Ground-state bootstrap of two coupled Kerr oscillators and one linear mode with two-photon driving

Bosonic modes a, b and c have, with no cut-off on the number of quanta,
  H = a†²a² − a†a + 2b†²b² − 0.5(b†² + b²) + 2c†c − 0.25(a†b + b†a) − (b†²c + c†b²).
Bound its lowest eigenvalue E₀ on both sides.

Bounds, including derived ones, are rounded outwards (lower ones down, upper ones up). Widths and growth factors come from the printed numbers.

Means are taken in a ground state, averaged over (a, b) → (−a, −b) and complex conjugation, so they are real. The equations of motion are
  [a, H] = 2a†a² − a − 0.25b
  [b, H] = 4b†b² − 2b†c − 0.25a − b†
  [c, H] = −b² + 2c
Stationarity, ⟨[O, H]⟩ = 0, gives
  O = c: −⟨b²⟩ + 2⟨c⟩ = 0
  O = a²: 4⟨a†a³⟩ − 0.5⟨ab⟩ = 0
  O = a†b: −2⟨a†b†a²⟩ + 4⟨b†²ab⟩ − 2⟨c†ab⟩ − 0.25⟨a†a⟩ − ⟨ab⟩ + ⟨b†a⟩ + 0.25⟨b†b⟩ = 0
  O = ab: 2⟨a†a²b⟩ + 4⟨b†ab²⟩ − 2⟨b†ac⟩ − 0.25⟨a²⟩ − ⟨ab⟩ − ⟨b†a⟩ − 0.25⟨b²⟩ = 0
  O = b²: 8⟨b†b³⟩ − 4⟨b†bc⟩ − 0.5⟨ab⟩ + 4⟨b²⟩ − 2⟨b†b⟩ − 2⟨c⟩ − 1 = 0
No operator lowers the ground energy, so ⟨O†[H, O]⟩ ≥ 0:
  O = a: −2⟨a†²a²⟩ + ⟨a†a⟩ + 0.25⟨b†a⟩ ≥ 0
  O = a†: 2⟨a†²a²⟩ + 3⟨a†a⟩ − 0.25⟨b†a⟩ − 1 ≥ 0
  O = b: −4⟨b†²b²⟩ + 2⟨c†b²⟩ + 0.25⟨b†a⟩ + ⟨b²⟩ ≥ 0
  O = b†: 4⟨b†²b²⟩ − 2⟨c†b²⟩ − 0.25⟨b†a⟩ − ⟨b²⟩ + 8⟨b†b⟩ ≥ 0
  O = a†a: 0.25⟨b†a⟩ ≥ 0
  O = a†b: 2⟨a†²b†a²b⟩ − 4⟨a†b†²ab²⟩ + 2⟨a†c†ab²⟩ + 0.25⟨a†b†a²⟩ + ⟨a†ab²⟩ + 3⟨a†b†ab⟩ − 0.25⟨b†²ab⟩ − 4⟨b†²b²⟩ + 2⟨c†b²⟩ + 0.25⟨b†a⟩ + ⟨b²⟩ − ⟨b†b⟩ ≥ 0

For a short certificate, H equals −1.75 + Σ v†Gv, where the positive pivots of G's Gaussian elimination show that it is a sum of squares:
  v = (b², c, b†b, a†a, 1), G = [1.797, −1, 0, 0, −0.5; −1, 2, 0, 0, 0; 0, 0, 0.203, 0, −0.2275; 0, 0, 0, 1, −1.1255; −0.5, 0, −0.2275, −1.1255, 1.75], pivots ≈ 1.8, 1.4, 0.20, 1.0, 0.036
    v†Gv = a†²a² + 2b†²b² − (b†²c + c†b²) − 1.251a†a − 0.5(b†² + b²) − 0.252b†b + 2c†c + 1.75
  v = (b, a), G = [0.252, −0.25; −0.25, 0.251], pivots ≈ 0.25, 0.0030
    v†Gv = 0.251a†a − 0.25(a†b + b†a) + 0.252b†b
So E₀ ≥ −1.75.

By themselves, squares O†O with O above weight 2 add nothing, since their leading terms can't cancel. They count in the rows that impose both ⟨O†O⟩ ≥ 0 and ⟨O†[H, O]⟩ ≥ 0. The weights are 1 for a and b and 2 for c. The table has the least and greatest ⟨H⟩ that the constraints allow, for all O up to a weight, from exactly checked semidefinite duals. The width between them is relative to 0.665, the best upper bound's gain over the best coherent state, whose energy is about −0.647.

constraints | free moments | lower | upper | width | seconds
squares only | 38 | −1.359 | none | — | 0.07
both, weight 2 | 51 | −1.359 | −0.268 | 1.6 | 0.2
both, weight 3 | 178 | −1.336 | −1.013 | 0.49 | 22

A trial state with 18 oscillator states a mode gives E₀ ≤ −1.312. With constraints left out at weight 3, each bound's distance from the opposite end of the best interval, [−1.336, −1.312], grows by the factor in brackets:

restriction | lower | upper
O above weight 2 only annihilates | −1.359 (×2.0) | −0.323 (×3.1)
O above weight 2 has at most one creation operator | −1.357 (×1.9) | −0.331 (×3.1)
no O above weight 2 mixes modes | −1.359 (×2.0) | −0.864 (×1.5)
⟨O†[H, O]⟩ ≥ 0 only to weight 2, stationarity kept | −1.336 (×1.0) | −0.342 (×3.1)
⟨O†O⟩ only to weight 2 | −1.359 (×2.0) | −0.930 (×1.3)

With ⟨H⟩ at most the trial state's energy, the constraints bound other means, beside uncertified values.

mean of | certified at weight 3 | an optimum with squares only
a†a | [1.03, 1.23] | 1.06
b†b | [0.57, 1.00] | 0.84
c†c | [0.025, 0.039] | 0.030
a†²a² | [0.11, 0.38] | 0.17
a†² + a² | [−0.09, 0.29] | 0.064
a†b + b†a | [0.78, 1.30] | 1.22
a†b† + ab | [0.03, 0.76] | 0.44
a†b†ab | [0.54, 1.11] | 0.80

The best coherent state, rounded to a = 0.8, b = 0.7 and c = 0.2, gives E₀ ≤ −0.636. On the Fock states |0, 2, 0⟩, |1, 1, 0⟩, |1, 1, 1⟩, |1, 3, 0⟩, |2, 0, 0⟩,
  H = [4, −0.25√2, 0, 0, 0; −0.25√2, −1, 0, −0.5√6, −0.25√2; 0, 0, 1, −√6, 0; 0, −0.5√6, −√6, 11, 0; 0, −0.25√2, 0, 0, 0],
and the vector (0.07, 1, 0.14, 0.13, 0.28) gives E₀ ≤ −1.276. The ratio ⟨a†²a²⟩/⟨a†a⟩² is in [0.07, 0.36], so the number distribution is narrower than Poisson's.